The scattering parameter of the potential (e^(−r) − e^(−2r))/r in the d wave, bounded by its Born series

In the continuum in three dimensions, H = −∇² + g v(r) (ħ = 1, mass ½), with v(r) = (e^(−r) − e^(−2r))/r. At zero energy and ℓ = 2 the radial function R approaches r² − a/r³. How tightly do N Born terms confine a at g = 50 and g = −20, and what changes with ℓ = 3?

Bounds are rounded outwards (lower ones down, upper ones up), as is the limit on the eigenvalues x, but coefficients in formulas go to the nearest. Percentages, except shares of μ, come from the printed numbers.

In the Born series a = m₀g − m₁g² + m₂g³ − …, each order inserts v and the zero-energy Green function min(r, s)²/(5 max(r, s)³) once more. Piecewise Taylor polynomials enclose these nested integrals in 0.6 s:

m₀ = ∫ r⁶ v dr/5 = 189/8 = 23.625
m₁ ≈ 0.1314188, m₂ ≈ 0.002173970, m₃ ≈ 0.00005010389, m₄ ≈ 1.319696×10⁻⁶, m₅ ≈ 3.695510×10⁻⁸, m₆ ≈ 1.066571×10⁻⁹

These are moments of a positive measure μ on the eigenvalues x of the Birman–Schwinger kernel K = √v (−∇²)⁻¹ √v, and a = ∫ g dμ/(1 + gx). Here Tr K = 0.1 and Tr K² ≈ 0.0013972, which exceeds each x², so 0 < x < 1/26. For g > −26, Jensen's inequality for dμ shows that 23.6250g/(1 + 0.00556270g) is below a for repulsion and above it for attraction. For x dμ it gives a ≤ 23.6250g − 0.131419g²/(1 + 0.0165423g). For (1 − 26x)dμ, whose mean is (m₁ − 26m₂)/(m₀ − 26m₁) ≈ 0.00370621, it gives a ≥ 22.3630g/(1 + 0.00370621g) + 1.26195g/(1 + g/26). With m₀m₂ − m₁² ≈ 0.034089, m₀m₃ − m₁m₂ ≈ 0.00089800 and m₁m₃ − m₂² ≈ 1.8584×10⁻⁶, the two-point Gauss rule sharpens the first formula to (23.6250g + 0.490930g²)/(1 + 0.0263428g + 0.0000545173g²). Decimals are shown rounded, while these formulas, the Born sums and the bounds use unrounded ones. The tables use such rules for N moments, fixing nodes at the ends of the range as needed (Radau, Lobatto), and gaps are relative to a as found by direct integration.

At g = 50 the series diverges, its radius being below m₂/m₃ ≈ 43.39:
N | Born sum | lower | upper | gap
1 | 1181 | 404 | 1182 | 79%
2 | 852.7 | 924 | 1069 | 15%
3 | 1124 | 964 | 1002 | 3.9%
4 | 811.3 | 981.7 | 991.0 | 0.94%
5 | 1224 | 984.1 | 986.41 | 0.23%
6 | 646.3 | 985.42 | 985.94 | 0.053%
7 | 1480 | 985.505 | 985.604 | 0.010%
Direct integration (uncertified) gives 985.578, so the upper bound has 58% of the slack at N = 4.

At g = −20 the sector has no bound state, since 20 < 26:
N | Born sum | lower | upper | gap
1 | −472.5 | −2048 | −472 | 281%
2 | −525.1 | −701 | −531 | 30%
3 | −542.5 | −593 | −551.0 | 7.5%
4 | −550.5 | −570.2 | −557.8 | 2.2%
5 | −554.7 | −563.6 | −559.88 | 0.66%
6 | −557.1 | −561.23 | −560.320 | 0.16%
7 | −558.4 | −560.56 | −560.3884 | 0.031%
Direct integration (uncertified) gives −560.3978, so the four-term sum misses by 1.8% and the Gauss rule by 0.46%.

With ℓ = 3, R approaches r³ − a/r⁴:
m₀ = ∫ r⁸ v dr/7 = 11475/16 = 717.1875
m₁ ≈ 0.7581097, m₂ ≈ 0.004279576, m₃ ≈ 0.00004202592
Now Tr K = 1/14 ≈ 0.071429 and Tr K² ≈ 0.00051718, so 0 < x < 1/43. For g > −43, 710.198g/(1 + 0.000838588g) + 6.98948g/(1 + g/43) ≤ a ≤ 717.188g − 0.758110g²/(1 + 0.00564506g). At g = 50 that is 34242 ≤ a ≤ 34382, around the integrated 34334.0, a gap of 0.41% instead of 3.9%. The Gauss rule (717.188g + 6.97463g²)/(1 + 0.0107820g + 5.43008×10⁻⁶ g²) gives a ≥ 34325.2. Numerically, the largest x is 1/60.26 instead of 1/33.50, and its share of μ 0.64% instead of 6.1%.